A quantum dot of eleven unit cubes in two layers

Layer 1:
· A B ·
C D E ·
F G · ·

Layer 2:
· H · ·
· I J K
· · · ·

Layers are stacked along z, with x to the right and y up the page. Bound the lowest eigenvalue λ of the continuum −∇² in the union of A to K, with ψ = 0 on its surface. Which shared faces matter most to the lower bound?

Bounds are rounded outwards (lower ones down, upper ones up). Gaps and losses come from the printed bounds.

Enlarging the dot lowers λ, so the enclosing 4×3×2 box gives λ ≥ π²(1/16 + 1/9 + 1/4) ≥ 4.180. The ball of the same volume 11, with a radius just under 1.3797, lies lower too (Faber–Krahn), so λ ≥ π²/1.3797² ≥ 5.184. Along a wall-to-wall chord of length ℓ, the kinetic energy is at least π²/ℓ² per unit probability. Summed over the axis-parallel chords through a point, 1/ℓ² is 1/9 + 1/9 + 1/4 = 17/36 in D; 1/9 + 1/4 + 1/4 = 11/18 in A, E and I; 1/9 + 1/4 + 1 = 49/36 in C, G and J; 1/4 + 1/4 + 1 = 3/2 in B, F and H; 1/9 + 1 + 1 = 19/9 in K. So λ ≥ 17π²/36 ≥ 4.660.

A plane section, which costs at least its own lowest level (certified separately), can replace two of the chords. Each cube then pays for its section and for the chord normal to it.

normal | sections and their lower bounds | a cheapest cube | λ ≥
x | ADGHI 4.69; BEJ 9.58; CF 12.33; K 19.73 | D: 4.69 + π²/9 | 5.78
y | CDEIJK 4.49; ABH 9.58; FG 12.33 | D: 4.49 + π²/9 | 5.58
z | ABCDEFG 3.68; HIJK 9.35 | A: 3.68 + π²/4 | 6.14

The inscribed 2×2×1 box ABDE gives λ ≤ 3π²/2 ≤ 14.81. A better trial state mixes the normalized ground states of four boxes, each extended by zero: u₁ on ABDE (2×2×1, level 14.81), u₂ on ADHI (1×2×2, level 14.81), u₃ on CDFG (2×2×1, level 14.81) and u₄ on DEIJ (2×1×2, level 14.81). Where they overlap, (∫uᵢuⱼ, ∫∇uᵢ·∇uⱼ) is (0.360, 2.67) for u₁u₂, u₁u₄ and u₂u₄; (0.101, 0.500) for u₁u₃; (0.114, 0.283) for u₂u₃ and u₃u₄. These are rounded to the safe side, and ψ = 9u₁ + 10u₂ + 8u₃ + 10u₄ has ∫ψ² ≥ 597.624 and ∫|∇ψ|² ≤ 6767.21, so λ ≤ 11.33.

Hersch's method gives each shared face its own number p, and adds p∫ψ² over that face to the energy on one side and −p∫ψ² on the other, which changes nothing in total. Each cube then separates into intervals with these Robin coefficients at their ends (∞ at walls), and λ is at least the lowest cube's level. The table gives each interval's two coefficients and its ground state, with rounded constants and coordinates measured within the cube, and adds up the exact levels, each rounded down.

cube | x ends: ground state | y | z | level ≥
A | (∞, 1.2): sin(2.09x) | (−0.9, ∞): sin(0.542(1−y)) | (∞, 1): sin(2.03z) | 4.37 + 0.29 + 4.11 = 8.77
B | (−1.2, ∞): sinh(0.790(1−x)) | (−1.1, ∞): sinh(0.553(1−y)) | (∞, ∞): sin(πz) | −0.63 − 0.31 + 9.86 = 8.92
C | (∞, −2.3): sinh(2.25x) | (1.1, ∞): sin(2.06(1−y)) | (∞, ∞): sin(πz) | −5.06 + 4.24 + 9.86 = 9.04
D | (2.3, 0.8): sin(1.49x + 0.57) | (2.3, 0.9): sin(1.52y + 0.58) | (∞, 1.1): sin(2.06z) | 2.21 + 2.31 + 4.24 = 8.76
E | (−0.8, ∞): sin(0.759(1−x)) | (∞, 1.1): sin(2.06y) | (∞, 0.9): sin(1.99z) | 0.57 + 4.24 + 3.97 = 8.78
F | (∞, −1.2): sinh(0.790x) | (∞, −1.1): sinh(0.553y) | (∞, ∞): sin(πz) | −0.63 − 0.31 + 9.86 = 8.92
G | (1.2, ∞): sin(2.09(1−x)) | (∞, −2.3): sinh(2.25y) | (∞, ∞): sin(πz) | 4.37 − 5.06 + 9.86 = 9.17
H | (∞, ∞): sin(πx) | (−1.3, ∞): sinh(0.978(1−y)) | (−1, ∞): (1−z) | 9.86 − 0.96 = 8.90
I | (∞, 1.3): sin(2.12x) | (∞, 1.3): sin(2.12y) | (−1.1, ∞): sinh(0.553(1−z)) | 4.49 + 4.49 − 0.31 = 8.67
J | (−1.3, 3.3): sinh(1.19(1−x) + 0.38) | (∞, ∞): sin(πy) | (−0.9, ∞): sin(0.542(1−z)) | −1.43 + 9.86 + 0.29 = 8.72
K | (−3.3, ∞): sinh(3.29(1−x)) | (∞, ∞): sin(πy) | (∞, ∞): sin(πz) | −10.83 + 9.86 + 9.86 = 8.89

Hence λ ≥ 8.67, set by I, which beats the planes' 6.14. Subdividing tightens this. Each row below uses the optimal p on its grid for the lower bound, and Rayleigh–Ritz with piecewise triquadratic functions for the upper one. Graded parts grow as 1:3:5 from both ends.

parts per side | numbers p | functions | lower | upper | gap/upper | time
1 | 14 | 29 | 8.80 | 10.22 | 14% | 10 ms
2 equal | 188 | 435 | 9.10 | 9.95 | 8.5% | 50 ms
4 equal | 1808 | 4487 | 9.42 | 9.85 | 4.4% | 0.5 s
4 graded | 1808 | 4487 | 9.54 | 9.82 | 2.9% | 0.6 s
6 graded | 6444 | 16379 | 9.65 | 9.80 | 1.5% | 3.7 s

The undivided cubes give 8.803 with optimal p. Here one face at a time is held at p = 0, a plain Neumann cut, and the others are re-optimized.

face | size of its best p | λ ≥ | loss
D–G | 2.37 | 8.133 | 0.670
C–D | 2.37 | 8.139 | 0.664
D–I | 1.07 | 8.164 | 0.639
A–D | 0.88 | 8.507 | 0.296
H–I | 1.32 | 8.516 | 0.287
D–E | 0.84 | 8.521 | 0.282
I–J | 1.29 | 8.521 | 0.282
B–E | 1.19 | 8.595 | 0.208
A–B | 1.15 | 8.614 | 0.189
A–H | 1.01 | 8.650 | 0.153
E–J | 0.89 | 8.668 | 0.135
J–K | 3.32 | 8.755 | 0.048
F–G | 1.18 | 8.766 | 0.037
C–F | 1.17 | 8.766 | 0.037

The largest p, 3.32 at J–K, isn't the most needed: its two cubes hold 5.3% of the best trial state, and those of D–G hold 41%.